Shooting with a truncated series for a linear-plus-quadratic potential in five dimensions

(a) A particle in five dimensions has H = −∇² + V with V = r²/2 + 4r (ħ²/2m = 1). E₀ is its lowest energy. Enclose E₀ with a few terms of a Taylor series.
(b) E₀ is its lowest energy with angular momentum ℓ = 1. The rest is as in (a).

(a) The ground state has no node, so work among radial states. Here ∇²ψ = ψ″ + 4ψ′/r, with weight r⁴.

Solve (H − E)Pφ = 0 by a series P = Σcₙrⁿ with c₀ = 1, and cut it off, leaving (H − E)Pφ = Rφ. If P > 0 and R ≥ 0, Barta's inequality gives E₀ ≥ E. If R ≤ 0 up to a first zero of P, then Pφ cut off there is a trial state, and E₀ ≤ E.

With E = 17/2 and φ = e^(−5r/2), n(n + 3)cₙ = (5n + 5)cₙ₋₁ − (59/4)cₙ₋₂ + 4cₙ₋₃ + (1/2)cₙ₋₄. So c₁ = 10/4 = 5/2 and c₂ = (75/2 − 59/4)/10 = 91/40. Stopping there,
  P = 91r²/40 + 5r/2 + 1 > 0
  R = 91r⁴/80 + 207r³/20 − 3689r²/160 + 101r/8 = r(r − 1)²(91r/80 + 101/8) + 169r²/160 ≥ 0
so E₀ ≥ 17/2 = 8.5.

With E = 11 and φ = e^(−2r), n(n + 3)cₙ = (4n + 4)cₙ₋₁ − 15cₙ₋₂ + 4cₙ₋₃ + (1/2)cₙ₋₄. So c₁ = 8/4 = 2, c₂ = (24 − 15)/10 = 9/10 and c₃ = (72/5 − 30 + 4)/18 = −29/45. Stopping there,
  P(4) = 1 + 8 + 72/5 − 1856/45 < 0
  −R = 29r⁵/90 + 383r⁴/180 − 214r³/15 + 161r²/9 = r²(r − 2)²(29r/90 + 203/144) + (289/144)r²(r − 42/17)² ≥ 0 up to r = 4
so E₀ ≤ 11.

With E = 10 and φ = e^(−5r/2), n(n + 3)cₙ = (5n + 5)cₙ₋₁ − (65/4)cₙ₋₂ + 4cₙ₋₃ + (1/2)cₙ₋₄. So c₁ = 10/4 = 5/2, c₂ = (75/2 − 65/4)/10 = 17/8, c₃ = (85/2 − 325/8 + 4)/18 = 47/144 and c₄ = (1175/144 − 1105/32 + 10 + 1/2)/28 = −653/1152. Stopping there,
  P(3) = 1 + 15/2 + 153/8 + 141/16 − 5877/128 < 0
  −R = 653r⁶/2304 + 101r⁵/48 − 53357r⁴/4608 + 3617r³/288 = r³(r − 2)²(653r/2304 + 1721/576) + (1/4)r³(r − 3/2)² + r³(13/288 − 53r/4608) ≥ 0 up to r = 3
so E₀ ≤ 10.

So 8.50 ≤ E₀ ≤ 10.00, a gap of 16% of the zero-point energy. Numerically (uncertified) E₀ ≈ 9.468. On the same scale the lower bound misses it by 10%, and the upper bounds 11.00 and 10.00 by 16% and 5.6%.

(b) Writing ψ = rYf(r), with Y a spherical harmonic, makes f a radial function in 7 dimensions, with ∇²f = f″ + 6f′/r and weight r⁶.

With E = 11 and φ = e^(−5r/2), n(n + 5)cₙ = (5n + 10)cₙ₋₁ − (69/4)cₙ₋₂ + 4cₙ₋₃ + (1/2)cₙ₋₄. So c₁ = 15/6 = 5/2 and c₂ = (50 − 69/4)/14 = 131/56. Stopping there,
  P = 131r²/56 + 5r/2 + 1 > 0
  R = 131r⁴/112 + 297r³/28 − 6687r²/224 + 271r/14 = (131/112)r²(r − 1)² + (725/56)r(r − 6/5)² + 11r²/224 + 5r/7 ≥ 0
so E₀ ≥ 11.

With E = 14 and φ = e^(−5r/2), n(n + 5)cₙ = (5n + 10)cₙ₋₁ − (81/4)cₙ₋₂ + 4cₙ₋₃ + (1/2)cₙ₋₄. So c₁ = 15/6 = 5/2, c₂ = (50 − 81/4)/14 = 17/8, c₃ = (425/8 − 405/8 + 4)/24 = 13/48 and c₄ = (65/8 − 1377/32 + 10 + 1/2)/36 = −781/1152. Stopping there,
  P(3) = 1 + 15/2 + 153/8 + 117/16 − 7029/128 < 0
  −R = 781r⁶/2304 + 371r⁵/144 − 24383r⁴/1536 + 22421r³/1152 = r³(r − 2)²(781r/2304 + 563/192) + r³(r − 8/3)² + r³(239/384 − 773r/4608) ≥ 0 up to r = 3
so E₀ ≤ 14.

So 11.0 ≤ E₀ ≤ 14.0, a gap of 25% of the height above the bottom of the well. Numerically (uncertified) E₀ ≈ 12.22. On the same scale the lower bound misses it by 10%, and the upper by 15%.